Rydberg blockade on a 9-site fragment of the face-centred cubic lattice, at detuning Δ = 1.5

Among 9 atoms, the blockaded pairs are 1–2, 1–4, 1–5, 2–5, 3–4, 3–6, 4–5, 4–6, 6–7, 6–8, 7–8, 7–9, 8–9. No such pair may be doubly excited. In units of half the Rabi frequency, H = −Σ σˣᵢ − Δk on the allowed configurations, where k counts excited atoms and Δ = 1.5. Bound the lowest energy E₀.

Bounds, including those on Hψ/ψ, ⟨k⟩ and the cliques' levels, are rounded outwards (lower ones down, upper ones up). Widths come from the printed bounds.

Keeping the blockade only inside the cliques {1,2,5}, {3,4,6}, {7,8,9} enlarges the space, which can only lower the energy. Each clique is then a superatom whose drive grows as √size, with lowest level −(1.5 + √(2.25 + 4×3))/2 > −2.638, so E₀ ≥ −3×2.638 = −7.914.

Off-diagonal elements are ≤ 0, so E₀ ≥ min Hψ/ψ for any ψ > 0 (Barta). The N(k) configurations with k excitations leave at most F(k) atoms free to be excited. Take ψ = 0.88ᵏ. Then Hψ/ψ (last column) is lowest for an excited set that leaves the most free:
k | N | such a set | its free atoms | F | −k/0.88 − 1.5k − 0.88F ≥
0 | 1 | {} | {1…9} | 9 | −7.92
1 | 9 | {2} | {3,4,6,7,8,9} | 6 | −7.92
2 | 23 | {1,3} | {7,8,9} | 3 | −7.92
3 | 15 | {1,3,7} | {} | 0 | −7.91
So this ψ gives E₀ ≥ −7.92. From above, ψ = 0.95ᵏ weights the rows by N×0.9025ᵏ ≈ 1, 8.12, 18.7, 11.0. The unrounded weights give ⟨k⟩ ≥ 2.023, so E₀ ≤ −(1.5 + 2/0.95)⟨k⟩ ≤ −7.29.

Now let ψ be any function of k. Barta gives E₀ ≥ −7.92 if every ratio r(k) = ψ(k+1)/ψ(k) has F(k)r(k) ≤ 7.92 − 1.5k − k/r(k−1). Rounding each down:
  r(0) = 7.92/9 → 0.88
  r(1) = (7.92 − 1.5 − 1/0.88)/6 → 0.88
  r(2) = (7.92 − 3 − 2/0.88)/3 → 0.882
and finally 7.92 − 4.5 − 3/0.882 ≈ 0.019 ≥ 0. This is a tridiagonal eigenproblem with squared off-diagonals (k+1)F(k) = 9, 12, 9. Rayleigh's upper bound replaces F(k) by its mean (k+1)N(k+1)/N(k), giving 9, 2²×23/9 ≈ 10.2, 3²×15/23 ≈ 5.87.

Barta's and Rayleigh's bounds, each optimized separately, with parameters counted after symmetry and widths relative to the 2.9929 that driving provably gains below −4.5:
  ψ(k), from the two tridiagonal eigenvalues (3 parameters): [−7.9124, −7.3148], 20%
  a factor per excited atom (4 parameters): [−7.9124, −7.4573], 15%
  × a function of k (6 parameters): [−7.8463, −7.4596], 13%
  × a factor per free atom (8 parameters): [−7.5980, −7.4911], 3.6%
  × second-neighbour pair factors (9 parameters): [−7.5909, −7.4912], 3.3%
  eigenvector (all 48 configurations): [−7.4930, −7.4929]

Eigenvectors also give E₀ ≥ −6.9786 at Δ = 1.25 and −8.0319 at 1.75. By concavity in Δ, the ground state's ⟨k⟩ lies between 4(7.4929 − 6.9786) = 2.0572 and 4(8.0319 − 7.4929) = 2.156. So a measurement finds one of the 15 maximum independent sets with probability ≥ ⟨k⟩ − 2 ≥ 0.0572 (numerically 0.35).